A Landau-level droplet of four spin-polarized fermions at L = 16 with Gaussian repulsion: bounds from smaller clusters

Four spin-polarized fermions in the plane are restricted to one Landau level, with orbitals of angular momentum 0, 1, 2, … and total angular momentum L = 16, which leaves 23 states. A pair of relative angular momentum m (odd) has the energy V_m = (3/4)^m, as for a Gaussian potential in the lowest level. Bound the least interaction energy E.

Bounds are rounded outwards (lower ones down, upper ones up), the certificate's constant down, and the first term of each S(x) up. Gaps come from the printed numbers.

The energy is Σ V_m n_m, where n_m ≥ 0 is the mean number of pairs with that m, so conditions on the n_m bound it from below. The m of the 6 pairs sum to 4/2 times the part of L that isn't in the centre of mass, so Σ m n_m ≤ 4·16/2 = 32, a mean m ≤ 16/3. The optimum, on the convex hull of V_m, is n₅ = 5 and n₇ = 1, with V₅ = 243/1024 and V₇ ≈ 0.1335, so E ≥ 5·(243/1024) + 1·0.1335 → 1.32.

The guiding-centre structure factor at wave number √x is a mean square. Averaged over directions, that says S(x) = 2 exp(x/2) + Σ n_m L_m(x) ≥ 0, with Laguerre's L_m. With the first term rounded up, that optimum has S(0.6) ≈ 2.7 + 5·(−0.534) + 1·(−0.504) ≈ −0.5. Imposing it at 19 points up to x = 5 gives 1.46, at n₃ ≈ 1.77, n₅ ≈ 1.46 and n₇ ≈ 2.77 (rounded afterwards). The rounded certificate is V_m ≥ 0.6804 − 0.0564 m + 0.302 L_m(0.6) for m = 1, 3, …, 15, so E ≥ 6·0.6804 − 0.0564·32 − 0.302·2.7 ≥ 1.46.

Clusters give another bound. Let e_k(M) be the least energy of k particles with angular momentum M. Any k of the four have the same energy per pair as the whole, and a mean internal M ≤ 16(k − 1)/3, so the lower convex hull of e_k over all M ≤ 16 bounds that energy. Only M near the mean are listed, but the hull also takes in the others, bounded by diagonalization or by the hull for k − 1.
k = 3, mean M ≤ 32/3: for M = 6 to 15, e₃ ≥ 1.3463, 1.3463, 1.178, 0.9, 0.9, 0.8222, 0.6023, 0.6023, 0.578, 0.4027. The hull rests on M = 9 and 12, so E ≥ (6/3)·[(4/9)·0.9 + (5/9)·0.6023] ≥ 1.46.

From above, the best single configuration, in the orbitals 1, 4, 5, 6, has n₁, n₃, …, n₁₅ ≈ 1.71, 0.58, 1.71, 0.68, 0.86, 0.45, 0, 0 and, from all its unrounded n_m, E ≤ 2.12. Diagonalization gives 0.96, 0.88, 2.30, 0.79, 0.39, 0.47, 0.19, 0.01 and E ≤ 1.80.
bound | largest matrix | E ≥ | gap/1.80 | time
pairs | 1 | 1.32 | 27% | –
pairs and S(x) | 1 | 1.46 | 19% | 2 ms
k = 3 | 19 | 1.46 | 19% | 20 ms

For L = 13 to 18, the best of these methods, rerun at each L, put E in [1.89, 2.19], [1.73, 1.93], [1.60, 1.93], [1.46, 1.80], [1.35, 1.67], [1.23, 1.43].